Moment hierarchy for the mixed-spin (2, 1/2) Heisenberg model on a bond-depleted triangular lattice, J = (1, 1, 0.3)

Spins 2 (A sites) and 1/2 (B and C sites) sit on an infinite triangular lattice with 1/9 of its bonds removed. Its 2D cell has nine sites (A1, A2, B, C1 to C6), and C3(0,1) is C3 shifted by (0,1) cells. Each cell's 24 bonds form three symmetry classes:
class 1, J₁ = 1: A1–C1, A1–C2, A1–C3(0,1), A1–C4(0,1), A1–C5(1,0), A1–C6(1,0), A2–C1(0,−1), A2–C2(−1,0), A2–C3(−1,0), A2–C4, A2–C5, A2–C6(0,−1) (making a connected net)
class 2, J₂ = 1: C1–C2, C1–C6, C2–C3, C3–C4, C4–C5, C5–C6 (making hexagons)
class 3, J₃ = 0.3: B–C1, B–C2, B–C3, B–C4, B–C5, B–C6 (making six-arm stars)
H = Σ J Sᵢ·Sⱼ counts each bond once, with ħ = 1. Bound the ground-state energy per site, e.

Bounds and proved ranges are rounded outwards (lower ends down, upper ends up). Gaps and percentages come from the printed numbers.

Let c₁, c₂, c₃ be the means of ⟨S·S⟩ over each class. Then e = (4/3)c₁ + (2/3)c₂ + 0.2 c₃. Squares give a first bound. Their four-spin terms cancel by S×S = iS, and an unbonded pair is given its extreme S·S.
Let S be C1's spin, and L₁ the sum over A1, A2(0,1), L₂ the sum over C2, C6 and L₃ the spin of B. For U = −5.1 S − 0.5 L₁ − 0.25 L₂ − 0.13 L₃ + iS×(L₁ + 0.5 L₂ + 0.27 L₃) and V = 2.55 + S·(L₁ + 0.5 L₂ + 0.27 L₃),
  0 ≤ U†·U + V² = 26.01 + 18.4 S·L₁ + 9.7 S·L₂ + 5.3139 S·L₃ + L₁² + L₁·L₂ + 0.535 L₁·L₃ + 0.25 L₂² + 0.2675 L₂·L₃ + 0.071575 L₃².
On average S·L₁ = 2c₁, S·L₂ = 2c₂, S·L₃ = c₃, L₁² ≤ 20, L₁·L₂ ≤ 2 + 2c₁, L₁·L₃ ≤ 2, L₂² ≤ 2, L₂·L₃ = 2c₃ and L₃² = 0.75, so 38.8 c₁ + 19.4 c₂ + 5.8489 c₃ ≥ −7941389/160000.
Multiplying by 0.03436 gives e ≥ −1.70542 + R, with the remainder R = 0.00017 c₁ + 0.00009 c₂ − 0.00097 c₃ (rounded away from zero). Since c₁ ≥ −3/2, c₂ ≥ −3/4 and c₃ ≤ 1/4, R ≥ −0.00057. So e ≥ −1.7060.

Any state bounds e from above. These repeat a unit along the given cell vectors, perhaps with commuting or disjoint gates on top, so that interval arithmetic can evaluate them on the infinite lattice.
optimized unit | repeated by | e ≤
nine unentangled spins | (1,0) (0,1) | −1.2166
nine spins with 24 commuting gates exp(−iθSᶻSᶻ), one a bond, in local axes | (1,0) (0,1) | −1.4336
two 12-site and three 1-site clusters | (1,0) (1,−3) | −1.4044
one 10-site, one 9-site and one 8-site cluster joined by nine 3-site gates | (1,1) (1,−2) | −1.4874

The matrix ⟨P†Q⟩ over any list of operators is positive semidefinite in every state. A ground state averaged over symmetries keeps its energy, so entries can be equated under translations and 12 point operations, and many vanish or coincide by spin symmetries and time reversal. Optimizing over the remaining entries, or moments, is a semidefinite program, whose dual certificate is verified in interval arithmetic. Lists are centred on A1, B and C1, with 1 included, and reach is the sum of an operator's sites' distances from the centre, in bonds. For example, with A1, C1, C2 as sites 0 to 2, the matrix's real part, summed over components, includes
P \ Q | S₀ | S₁ | S₂ | iS₀×S₁ | iS₀×S₂
S₀ | 6 | c₁ | c₁ | −c₁ | −c₁
S₁ | c₁ | 3/4 | c₂ | c₁ | 0
S₂ | c₁ | c₂ | 3/4 | 0 | c₁
iS₀×S₁ | −c₁ | c₁ | 0 | 3 − (1/2)c₁ | 6c₂ − Re⟨(S₀·S₁)(S₀·S₂)⟩
iS₀×S₂ | −c₁ | 0 | c₁ | 6c₂ − Re⟨(S₀·S₁)(S₀·S₂)⟩ | 3 − (1/2)c₁

rung | operators added (how many at each centre) | moments | e ≥ | relative gap to −1.4874 | uncertified c₁, c₂, c₃ | seconds
1 | Sᵢ to reach 1 (7+7+6) | 11 | −2.4785 | 67% | −2.12, 0.75, −0.75 | <0.1
2 | Sᵢ to reach 3 (37+31+35) | 64 | −2.4785 | 67% | −2.12, 0.75, −0.75 | <0.1
3 | Sᵢ·Sⱼ on bonds to reach 4 (39+24+34) | 181 | −1.7238 | 16% | −1.35, 0.22, −0.36 | 0.1
4 | Sᵢ×Sⱼ on bonds to reach 4 (39+24+34) | 404 | −1.5504 | 4.2% | −1.22, 0.20, −0.25 | 0.2
5 | rank-2 SᵢSⱼ on bonds to reach 4 (39+24+34) | 404 | −1.5504 | 4.2% | −1.22, 0.20, −0.25 | 0.2
6 | products of spins two steps apart to reach 2 (72+45+54) | 975 | −1.5214 | 2.3% | −1.20, 0.19, −0.23 | 0.8
7 | three-spin products to reach 2 (60+60+40) | 1190 | −1.5169 | 2.0% | −1.20, 0.20, −0.23 | 1
8 | Sᵢ to reach 4 (61+55+59); Sᵢ·Sⱼ on bonds to reach 6 (81+60+75); Sᵢ×Sⱼ on bonds to reach 6 (81+60+75); rank-2 SᵢSⱼ on bonds to reach 6 (81+60+75); products of spins two steps apart to reach 3 (126+81+114); three-spin products to reach 3 (132+132+112) | 4361 | −1.5087 | 1.4% | −1.20, 0.20, −0.23 | 35
Rank 2 is the symmetric traceless part of the tensor product, and pairs two steps apart get all three products. Three-spin products live on connected triples, as Sᵢ(Sⱼ·Sₖ) and Sᵢ·(Sⱼ×Sₖ). The levels of a two-arm star require 2c₁ ≥ −2.5, but rungs 1, 2 and 3 have −4.24, −4.24 and −2.70. Rung 4 has −2.44.

Starting from rung 7's −1.5169, each group of operators is either dropped or extended by one shell, and the extensions' gains were used to choose rung 8:
operators | e ≥ if dropped | next reach (how many) | moments | e ≥ if extended
Sᵢ | −1.5400 | 4 (61+55+59) | 1735 | −1.5156
Sᵢ·Sⱼ on bonds | −1.5198 | 5 (63+48+61) | 1436 | −1.5165
Sᵢ×Sⱼ on bonds | −1.5291 | 5 (63+48+61) | 1681 | −1.5142
rank-2 SᵢSⱼ on bonds | −1.5169 | 5 (63+48+61) | 1927 | −1.5169
products of spins two steps apart | −1.5294 | 3 (126+81+114) | 1730 | −1.5158
three-spin products | −1.5214 | 3 (132+132+112) | 1929 | −1.5129
Dropping Sᵢ costs most, 0.0231 or 78% of that rung's gap. Of the extensions that were run, that of three-spin products gains most, 0.004 or 14% of that rung's gap. Adding Sᵢ·Sⱼ on bonds gained 0.7547 at first, but only 0.0029 of that is lost by dropping them now.

Rung 8 raises the −1.7060 worked out above to −1.5087, with a separate certificate that isn't printed. So −1.5087 ≤ e ≤ −1.4874, which is 0.2708 to 0.2921 below the unentangled state's −1.2166. Diagonalizing 9 sites with periods (1,0) (0,1) gives an uncertified −1.5367, which the lower bound rules out for the infinite lattice. Minimizing and maximizing a mean under rung 7 and e ≤ −1.4874 bounds it too.
symmetry-averaged mean | rung 8, uncertified | best trial state | proved range
c₁ | −1.197 | −1.184 | −1.212 to −1.146
c₂ | 0.200 | 0.204 | 0.125 to 0.236
c₃ | −0.227 | −0.224 | −0.307 to −0.048
S·S on A1–B (2 steps) | 0.877 | not run | 0.153 to 0.972 (valid, but the solve stopped short)
S·S on A1–A2(1,0) (2 steps) | 3.350 | not run | 2.661 to 3.788
S·S on A1–C4 (3 steps) | −0.684 | not run | −0.987 to −0.042
S·S on A1–C1(1,−1) (3 steps) | −0.755 | not run | not run
S·S on A1–A2 (4 steps) | 2.997 | not run | not run

At other values of J₂, rung 7 and a state with commuting gates, its repeating unit and angles chosen afresh for each row, give these bounds, beside the rung's uncertified means:
J₂ | e ≥ | e ≤ | relative gap | c₁ | c₂ | c₃ | S·S on A1–B
0.25 | −1.6204 | −1.5472 | 4.7% | −1.21 | 0.21 | −0.24 | 0.90
0.5 | −1.5850 | −1.5092 | 5.0% | −1.21 | 0.21 | −0.23 | 0.90
0.75 | −1.5504 | −1.4714 | 5.4% | −1.20 | 0.20 | −0.23 | 0.89
1.25 | −1.4848 | −1.3961 | 6.4% | −1.20 | 0.19 | −0.22 | 0.88
1.5 | −1.4546 | −1.3586 | 7.1% | −1.19 | 0.17 | −0.22 | 0.86
2 | −1.4036 | −1.2842 | 9.3% | −1.15 | 0.13 | −0.19 | 0.82